Rabi model: which of two sectors lies lower

A doublet (σz = ±1, σ₊ = σ₋† = |↑⟩⟨↓|) couples to an untruncated oscillator a. In units of a's quantum,
H = a†a + 0.5σz + (a + a†)(σ₊ + σ₋).
E₁ is the lowest energy among the states that H connects to |0,↓⟩ (no quanta), and E₂ the same for |0,↑⟩. Enclose E₂ − E₁.

Bounds, which may include a small safety margin, are rounded outwards (lower ones down, upper ones up), and pivots are rounded down. Gaps come from the printed numbers.

First sector. aσ₊ annihilates |0,↓⟩, and a†σ₊ and a†σ₋ alternately generate |0,↓⟩, |1,↑⟩, |2,↓⟩, |3,↑⟩, |4,↓⟩, …. In this chain d(n) = ⟨n|H|n⟩ and β(n) = ⟨n−1|H|n⟩², counting sites from 0.
|2j,↓⟩: d(2j) = 2j − 0.5, β(2j) = 2j.
|2j+1,↑⟩: d(2j+1) = (2j+1) + 0.5 = 2j + 1.5, β(2j+1) = 2j+1.
Thus d = −0.5, 1.5, 1.5, 3.5, 3.5, 5.5, 5.5, 7.5, … and β = 0, 1, 2, 3, 4, 5, 6, 7, ….

Second sector. aσ₋ annihilates |0,↑⟩, and a†σ₋ and a†σ₊ alternately generate |0,↑⟩, |1,↓⟩, |2,↑⟩, |3,↓⟩, |4,↑⟩, ….
|2j,↑⟩: d(2j) = 2j + 0.5, β(2j) = 2j.
|2j+1,↓⟩: d(2j+1) = (2j+1) − 0.5 = 2j + 0.5, β(2j+1) = 2j+1.
Thus d = 0.5, 0.5, 2.5, 2.5, 4.5, 4.5, 6.5, 6.5, … and β = 0, 1, 2, 3, 4, 5, 6, 7, ….

In the first sector, ψ = (50, −32, 25, −12, 6, −2) has Σψ² = 4333 and Σdψ² = −1250 + 1536 + 937.5 + 504 + 126 + 22 = 1875.5, and the links subtract 2(1600√1 + 800√2 + 300√3 + 72√4 + 12√5) ≥ 6843.6, so ⟨H⟩ ≤ (1875.5 − 6843.6)/4333 ≤ −1.146. For any weight q > 0, a link can lower the energy by at most qψ(n)² + (β/q)ψ(n−1)², by a completed square. So H ≥ diag R, with R(n) = d(n) − q(n) − β(n+1)/q(n+1) and q(0) = 0. In the second sector, q(2j) = 0.8(2j) and q(2j+1) = 0.8(2j+1) give
R(2j) = 2j + 0.5 − 0.8(2j) − 1.25 = 0.4j − 0.75,
R(2j+1) = 2j + 0.5 − 0.8(2j+1) − 1.25 = 0.4j − 1.55.
Beyond site 6, R(n) ≥ R(7) = −0.35 ≥ x = −1.012, so there the pivots of H − x, eliminated inwards by p(n) = d(n) − x − β(n+1)/p(n+1), are at least q(n). From q(7) = 5.6, rounding down:
p(6): 7.512 − 7/5.6 → 6.262
p(5): 5.512 − 6/6.262 → 4.553
p(4): 5.512 − 5/4.553 → 4.413
p(3): 3.512 − 4/4.413 → 2.605
p(2): 3.512 − 3/2.605 → 2.36
p(1): 1.512 − 2/2.36 → 0.664
p(0): 1.512 − 1/0.664 → 0.005
All are positive, so E₂ ≥ −1.012 > −1.146 ≥ E₁.

Conversely, for E₂, ψ = (33, −50, 30, −20, 9, −4, 1) has Σψ² = 4987 and Σdψ² = 544.5 + 1250 + 2250 + 1000 + 364.5 + 72 + 6.5 = 5487.5, and the links subtract 2(1650√1 + 1500√2 + 600√3 + 180√4 + 36√5 + 4√6) ≥ 10521.6, so ⟨H⟩ ≤ (5487.5 − 10521.6)/4987 ≤ −1.009. For E₁, q(2j) = 0.8(2j) and q(2j+1) = 0.8(2j+1) give
R(2j) = 2j − 0.5 − 0.8(2j) − 1.25 = 0.4j − 1.75,
R(2j+1) = 2j + 1.5 − 0.8(2j+1) − 1.25 = 0.4j − 0.55.
Beyond site 5, R(n) ≥ R(6) = −0.55 ≥ x = −1.15, and from q(6) = 4.8:
p(5): 6.65 − 6/4.8 → 5.4
p(4): 4.65 − 5/5.4 → 3.724
p(3): 4.65 − 4/3.724 → 3.575
p(2): 2.65 − 3/3.575 → 1.81
p(1): 2.65 − 2/1.81 → 1.545
p(0): 0.65 − 1/1.545 → 0.002
Hence 0.134 ≤ E₂ − E₁ ≤ −1.009 + 1.15 = 0.141.

With more digits, and the two gaps' sum relative to the splitting of about 0.138:
last site kept | E₁ | E₂ | both gaps/splitting | decided | time
1 | [−1.35, −0.91] | [−1.31, −0.49] | 9.1 | no | 5 ms
2 | [−1.23, −1.06] | [−1.15, −0.84] | 3.5 | no | 6 ms
4 | [−1.152, −1.141] | [−1.013, −0.996] | 0.20 | yes | 6 ms
6 | [−1.14805, −1.14772] | [−1.01029, −1.00968] | 0.0068 | yes | 6 ms
8 | [−1.1479473, −1.1479419] | [−1.010181, −1.010168] | 1.3e-4 | yes | 7 ms
So 0.137760 ≤ E₂ − E₁ ≤ 0.137780 from the last row, against 1 without the coupling. The last row's upper states have ⟨a†a⟩ ≈ 0.681 and ⟨σz⟩ ≈ −0.451, against ⟨a†a⟩ ≈ 1.19 and ⟨σz⟩ ≈ −0.168 (uncertified).

With the couplings scaled by λ:
λ | E₂ − E₁
0.25 | [0.751, 0.752]
0.5 | [0.513, 0.514]
0.75 | [0.299, 0.300]
1 | [0.137, 0.138]
1.25 | [0.0467, 0.0468]
1.5 | [0.0118, 0.0119]
2 | [0.000353, 0.000354]